Proving the ground-state spin of a seven-site cluster with 13 bonds as the repulsion varies

The seven sites have one orbital each, and the 13 bonds are 1–2–…–7, 1–6, 1–7, 2–7, 3–5, 4–6, 4–7 and 5–7. The Hamiltonian is H = −t Σ hᵢⱼ + U Σ nᵢ↑nᵢ↓, where hᵢⱼ = Σσ (c†ᵢσ cⱼσ + h.c.) hops along a bond. Here t = −1, so energies are in units of |t|.

E(S) is the finite model's lowest energy with six electrons and total spin S. Which spin is lowest at each point of 6 ≤ U ≤ 16?

Lower bounds are rounded down, intervals where the spin is proved are rounded inwards, and those that contain a crossing outwards. Percentages come from the printed intervals.

The one-electron levels are −2.204, −1.657, −1, −0.859, 0.716, 1.156 and 3.848, so six free electrons close a shell below a gap of 0.141. Values on a grid prove nothing in between, but each E is a minimum of functions linear in U, and so is concave. It therefore lies above the chord through any two lower bounds, between their points, and below the straight line ⟨H(U)⟩ of any one trial state, whose slope is that state's number of doubly occupied sites. The lower bounds below come from verified Cholesky factorizations (the numbers of multiplets are 490 for S = 0 and 588 for S = 1; 1 s in all), and the lines from the lowest state at each point, rounded upwards.

U | E(0) ≥ | line above E(0) | E(1) ≥ | line above E(1) | other spins ≥
6 | −5.7113 | −7.6591 + 0.3247U | −5.6285 | −7.5108 + 0.3138U | −4.6669
8 | −5.1735 | −6.9446 + 0.2214U | −5.1248 | −6.7269 + 0.2003U | −4.4170
9.2 | −4.9344 | −6.5819 + 0.1791U | −4.9120 | −6.3526 + 0.1566U | −4.3154
10 | −4.8004 | −6.366 + 0.1566U | −4.7960 | −6.1388 + 0.1343U | −4.2609
10.5 | −4.7252 | −6.2406 + 0.1444U | −4.7319 | −6.018 + 0.1225U | −4.2313
12 | −4.5323 | −5.904 + 0.1144U | −4.5703 | −5.7059 + 0.0947U | −4.1583
16 | −4.1849 | −5.2234 + 0.065U | −4.2862 | −5.1352 + 0.0531U | −4.0346

The lines above E(1) from U = 12 and 16 meet at U ≈ 13.719, at a height of −4.4067. The nearest rival chord, under E(0), is at −4.3830 there and clears both ends too, so S = 1 on that whole interval. Between U = 10 and 10.5, the chord under E(1) minus the line −6.366 + 0.1566U above E(0) goes from 0.0040 to −0.0102, which gives S = 0 from 10 up to 10.14. Between U = 10.5 and 10, the chord under E(0) minus the line −6.018 + 0.1225U above E(1) goes from 0.00655 to −0.0074, which gives S = 1 from 10.5 down to 10.27. The points were chosen one at a time, each near the middle of a long stretch that was still open. Using every interval's chords and the lines from its two ends, they decide this much:

point added | proved | share of the range left open
6 and 16 | S = 0 on (6, 6.43); S = 1 on (14.99, 16) | 86%
12 | S = 0 on (6, 6.55); S = 1 on (11.64, 16) | 51%
8 | S = 0 on (6, 8.58); S = 1 on (11.44, 16) | 29%
10 | S = 0 on (6, 8.85) and (9.49, 10.09); S = 1 on (11.06, 16) | 16%
10.5 | S = 0 on (6, 8.85) and (9.49, 10.14); S = 1 on (10.27, 16) | 7.7%
9.2 | S = 0 on (6, 10.14); S = 1 on (10.27, 16) | 1.3%

The singlet and the triplet cross somewhere in 10.14 ≤ U ≤ 10.27. At U = 10 their lines' slopes are 0.1566 and 0.1343, so raising U favours the triplet.